Order of two Bloch levels at A in a hexagonal lattice with space group P622

A particle in the infinite continuum has H = −∇² + V, with

V = −0.2 C₁ − 0.2 C₂ + 0.1 C₃
C₁ = cos x + cos y + cos(x − y)
C₂ = [cos(2x − y) + cos(x − 2y) + cos(x + y)] cos z
C₃ = [cos(3x − 2y) − cos(3x − y) − cos(2x − 3y) + cos(2x + y) + cos(x − 3y) − cos(x + 2y)] sin z

The coordinates are the phases bᵢ·r of the cell's reciprocal basis, so ∇² = ∂x² + ∂x∂y + ∂y² + 1.5∂z², with energies in units of ħ²b₁²/2m. Reciprocal vectors G = (h, j, l) have integer entries, and |G|² = h² + hj + j² + 1.5l².

At Bloch vector k = (0, 0, 1/2), sector A is even under (x, y, z) → (−x, −x + y, −z) and (−x + y, y, −z). Sector B is even under (y, −x + y, z), and odd under (−x, −x + y, −z). Bound their lowest levels, E_A and E_B, and Δ = E_B − E_A.

Bounds are rounded outwards (lower ones down, upper ones up), and each term in a sum's upper bound is rounded up. Percentages and bounds on Δ come from the printed numbers.

Term by term V ≥ −(0.2×3 + 0.2×3 + 0.1×6) = −1.8, and subdividing the cell proves V ≥ v = −1.21.

Sector A has symmetrized waves of kinetic energy 0.375, 1.375, 3.375, …, of which six are needed.

function | kinetic energy t | mean square
f₁ = cos(z/2) | 0.375 | 1/2
f₂ = [cos x + cos y + cos(x − y)] cos(z/2) | 1.375 | 3/4
f₃ = [cos(2x − y) + cos(x − 2y) + cos(x + y)] cos(z/2) | 3.375 | 3/4
f₄ = [cos(2x − y) + cos(x − 2y) + cos(x + y)] cos(3z/2) | 6.375 | 3/4
f₅ = [cos(3x − 2y) − cos(3x − y) − cos(2x − 3y) + cos(2x + y) + cos(x − 3y) − cos(x + 2y)] sin(z/2) | 7.375 | 3/2
f₆ = [cos(3x − 2y) − cos(3x − y) − cos(2x − 3y) + cos(2x + y) + cos(x − 3y) − cos(x + 2y)] sin(3z/2) | 10.375 | 3/2

C₁f₁ = f₂
C₂f₁ = (1/2) f₃ + (1/2) f₄
C₃f₁ = (1/2) f₅ + (1/2) f₆
Vf₁ = −0.2 f₂ − 0.1 f₃ − 0.1 f₄ + 0.05 f₅ + 0.05 f₆

So f₁ has energy θ = 0.375, and squared couplings (after normalization) w₂ = 0.2²×(3/2) = 0.06, w₃ = 0.1²×(3/2) = 0.015, w₄ = 0.1²×(3/2) = 0.015, w₅ = 0.05²×3 = 0.0075 and w₆ = 0.05²×3 = 0.0075. Orthogonal to f₁, H ≥ t + v ≥ 1.375 − 1.21 = 0.165. By the Schur complement, any E below 0.165 with Σ w/(t + v − E) ≤ θ − E is a lower bound. At E = −0.01 the sum is 0.06/0.175 + 0.015/2.175 + 0.015/5.175 + 0.0075/6.175 + 0.0075/9.175 ≤ 0.343 + 0.007 + 0.003 + 0.002 + 0.001 = 0.356, and θ − E = 0.385, so E_A ≥ −0.01. Temple's inequality gives nothing from f₁, since 0.165, the bound on the sector's second level, doesn't exceed θ. V averages −0.3 in f₂, so f₁ + u f₂ has energy (0.375 − 0.6 u + 1.6125 u²)/(1 + 1.5 u²), and u = 0.26 gives E_A ≤ 0.30.

Sector B starts at t = 0.375, 1.375, 3.375, …, of which six are needed.

function | t | mean square
g₁ = sin(z/2) | 0.375 | 1/2
g₂ = [cos x + cos y + cos(x − y)] sin(z/2) | 1.375 | 3/4
g₃ = [cos(2x − y) + cos(x − 2y) + cos(x + y)] sin(z/2) | 3.375 | 3/4
g₄ = [cos(2x − y) + cos(x − 2y) + cos(x + y)] sin(3z/2) | 6.375 | 3/4
g₅ = [cos(3x − 2y) − cos(3x − y) − cos(2x − 3y) + cos(2x + y) + cos(x − 3y) − cos(x + 2y)] cos(z/2) | 7.375 | 3/2
g₆ = [cos(3x − 2y) − cos(3x − y) − cos(2x − 3y) + cos(2x + y) + cos(x − 3y) − cos(x + 2y)] cos(3z/2) | 10.375 | 3/2

C₁g₁ = g₂
C₂g₁ = −(1/2) g₃ + (1/2) g₄
C₃g₁ = (1/2) g₅ − (1/2) g₆
Vg₁ = −0.2 g₂ + 0.1 g₃ − 0.1 g₄ + 0.05 g₅ − 0.05 g₆

Here θ = 0.375, and w₂ = 0.2²×(3/2) = 0.06, w₃ = 0.1²×(3/2) = 0.015, w₄ = 0.1²×(3/2) = 0.015, w₅ = 0.05²×3 = 0.0075 and w₆ = 0.05²×3 = 0.0075. E must stay below 1.375 − 1.21 = 0.165. At E = −0.01 the sum is 0.06/0.175 + 0.015/2.175 + 0.015/5.175 + 0.0075/6.175 + 0.0075/9.175 ≤ 0.343 + 0.007 + 0.003 + 0.002 + 0.001 = 0.356, and θ − E = 0.385, so E_B ≥ −0.01. Temple fails, as 0.165 ≤ θ. V averages −0.1 in g₂, so g₁ + u g₂ has energy (0.375 − 0.6 u + 1.9125 u²)/(1 + 1.5 u²), and u = 0.21 gives E_B ≤ 0.32.

So far −0.31 ≤ Δ ≤ 0.33, which leaves the order open. Now let P project on a sector's n functions of least kinetic energy, listed above or not. Ritz's upper bound ignores the rest. Schur's lower bound keeps the couplings to them, but lowers V to −1.21 among them. Aronszajn's lowers W = V + 1.21 ≥ 0 to WP(PWP)⁻¹PW, and also bounds the second level, which Temple's inequality needs.

sector | n | Ritz (upper) | Schur | Aronszajn | Temple | (upper − best lower)/splitting | time
A | 1 | 0.38 | −0.01 | 0.03 | −0.27 | 1364% | 5 ms
A | 4 | 0.2873 | 0.2801 | 0.2803 | 0.2465 | 27% | 4 ms
A | 10 | 0.28198 | 0.28132 | 0.28132 | 0.27503 | 2.6% | 4 ms
A | 22 | 0.2814101 | 0.2814040 | 0.2814040 | 0.2812976 | 0.024% | 7 ms
A | 50 | 0.28140449 | 0.28140443 | 0.28140443 | 0.28140266 | 0.00023% | 12 ms
B | 1 | 0.38 | −0.01 | 0.03 | −0.27 | 1364% | 4 ms
B | 4 | 0.3112 | 0.3062 | 0.3062 | 0.2836 | 19% | 5 ms
B | 10 | 0.30771 | 0.30697 | 0.30697 | 0.30117 | 2.9% | 5 ms
B | 22 | 0.3070760 | 0.3070675 | 0.3070675 | 0.3069474 | 0.033% | 7 ms
B | 50 | 0.30706820 | 0.30706813 | 0.30706813 | 0.30706645 | 0.00027% | 11 ms

Hence 0.02566364 ≤ Δ ≤ 0.02566377, and A is lower. Among all the levels at this k (uncertified), E_A is band 1 and E_B is band 2.

First-order perturbation theory gives Δ = 0, missing the splitting. Second order gives 0.375 − 0.06/1 − 0.015/3 − 0.015/6 − 0.0075/7 − 0.0075/10 ≈ 0.30568 for A, which is provably too high, by about 95% of |Δ|. For B it gives 0.375 − 0.06/1 − 0.015/3 − 0.015/6 − 0.0075/7 − 0.0075/10 ≈ 0.30568, which is provably too low, by about 5.4% of |Δ|.

Against E_A ≈ 0.2814044, at n = 10 the Ritz value, 0.2819726, is 0.0005682 too high and the Schur bound, 0.2813248, is 0.0000796 too low. The omitted part of the state has mean kinetic energy 10 and mean potential 0.04 (uncertified), where the bound assumes −1.21. Giving every omitted function the least of their kinetic energies, 9.375, makes the Schur bound 0.2812346, which multiplies its error by 2.1. Using the floor −1.8 instead makes the Schur bound 0.2812789, which multiplies its error by 1.6.